A ±J spin glass on the triangular lattice, repeating every 20 sites

The infinite triangular lattice consists of the integer points (x, y), with metric R² = x² + xy + y². Spins σ = ±1 have H = −Σ J σσ′, with bonds on the pairs at R² = 1. The couplings have periods (5,0) and (0,4). Counting x from 0 along each row, the rows y = 0 to 3 of a cell are abcde, fghij, klmno, pqrst. Two letters name a bond, which may cross into the next cell. Unless listed, J = 1.

Sample 1: J = −1 on ae, ap, bq, cg, ch, cs, dh, di, ds, ej, et, fj, hi, in, jn, kl, mq, no, pt.
Sample 2: J = −1 on ap, cr, ei, ep, fj, jo, pt, rs, st.
Sample 3: J = −1 on ch, cr, cs, dt, ej, fg, fk, gh, gl, hm, jn, kl, ko, kt, nr, ns, ot, pq, qr, rs.
Sample 4: J = −1 on af, aj, ap, bg, di, dt, ep, fk, fo, gk, jo, kl, kt, lm, lp, mr, nr, qr, rs.

Bound each sample's ground-state energy per cell, E₀, over all configurations of the infinite lattice.

Per cell, E = −S + 2W, where S is the sum of the strengths |J|, and W is that sum over the broken (positive) terms. A loop with a negative product of J is frustrated: it must break a bond. If such loops are weighted so that those through each term add to at most its strength, their total weight is at most W. Those tried here repeat no letter, and loops must close in the infinite lattice.

Sample 1 has S = 60. Its shortest candidates have 3 terms (abq, afj, apq, bcg, bqr, crs, dei, det, dhi, dst, eij, fjo, gkl, him, imn, klp, kpt, lmq, mqr, nos), and the best weights give W ≥ 13. Breaking aq, bc, br, cr, dh, dt, ei, fj, gk, im, kp, mq, no in every cell would pay for these, but gives cdih no break. Allowing up to 4, 5, 6 terms (54, 118, 268 candidates) gives 13, 14, 15.
The certificate puts weight 1 on apq, bqr, bcg, crs, dst, fjo, lmq, nos, aeij, cdih, epkt, imrn, fghlk, dejnmh, gkotpl. So E₀ ≥ −60 + 2·15 = −30.
Setting σ = −1 only on a, b, f, g, h, j, k, o, s, t breaks aq, bc, br, di, dt, fj, gl, hl, hm, ij, in, kp, mq, ns, rs, so W = 15 and E₀ = −30. The shortest loops proved 87% of W. A ground state can break terms with spare strength only at zero density, and here these are ab, af, bf.

Sample 2 has S = 60. Its shortest candidates have 3 terms (afj, apq, bcr, dei, dst, eij, jno, kpt, nrs, ost), and the best weights give W ≥ 8. Breaking af, ap, bc, ei, jn, kp, nr, st in every cell would pay for these, but gives abfj no break. Allowing up to 4 terms (36 candidates) gives 9.
The certificate puts weight 1 on afj, bcr, dst, eij, jno, nrs; 1/2 on aplq, abqp, aepq, epkt, klpt, kotp. So E₀ ≥ −60 + 2·9 = −42.
Setting σ = +1 on the whole cell breaks ap, cr, ei, ep, fj, jo, pt, rs, st, so W = 9 and E₀ = −42. The shortest loops proved 89% of W.

Sample 3 has S = 60. Its shortest candidates have 3 terms (aej, apq, bcr, bfg, bqr, cdh, cds, crs, det, dst, eij, him, hlm, ijn, jno, klp, kot, kpt, lpq, mnr, mqr, nos, nrs, ost), and the best weights give W ≥ 13. Breaking bf, br, cd, dt, ej, hm, in, kp, mr, no, ot, pq, rs in every cell would pay for these, but gives abgf no break. Allowing up to 4, 5 terms (50, 116 candidates) gives 27/2, 14.
The certificate puts weight 1 on apq, aej, bqr, crs, cdh, dst, hlm, ijn, klp, kot, mnr, nos, abgf, bcgkf. So E₀ ≥ −60 + 2·14 = −32.
Setting σ = +1 only on g, k, r breaks bg, br, cg, ch, cs, dt, ej, hm, jn, kp, mr, ns, ot, pq, so W = 14 and E₀ = −32. The shortest loops proved 93% of W. Strength is spare on de, di, ei, ep, et, fj, fo, gh, gl, hi, im, jo, lq, mq, pt.

Sample 4 has S = 60. Its shortest candidates have 3 terms (abf, aej, apq, bcg, bfg, bqr, crs, dei, det, dhi, dst, ept, hlm, jno, kot, kpt, lmq, lpq), and the best weights give W ≥ 12. Breaking ae, bc, bf, bq, cr, di, ds, et, jn, kt, lm, pq in every cell would pay for these, but gives ajep no break. Allowing up to 4, 5 terms (50, 110 candidates) gives 25/2, 13.
The certificate puts weight 1 on apq, abf, aej, bqr, bcg, crs, dst, dhi, ept, kot, lmq, jnso, fjino. So E₀ ≥ −60 + 2·13 = −34.
Setting σ = +1 only on k, p, r breaks af, aj, bg, br, cr, di, dt, fo, jo, ko, lm, pq, pt, so W = 13 and E₀ = −34. The shortest loops proved 92% of W. Strength is spare on cd, ch, de, ei, fg, fk, gh, gk, gl, hl, hm, im, kl, kp, lp, mn, mr, nr.

All this took 0.4 s, with the cell's loops already listed.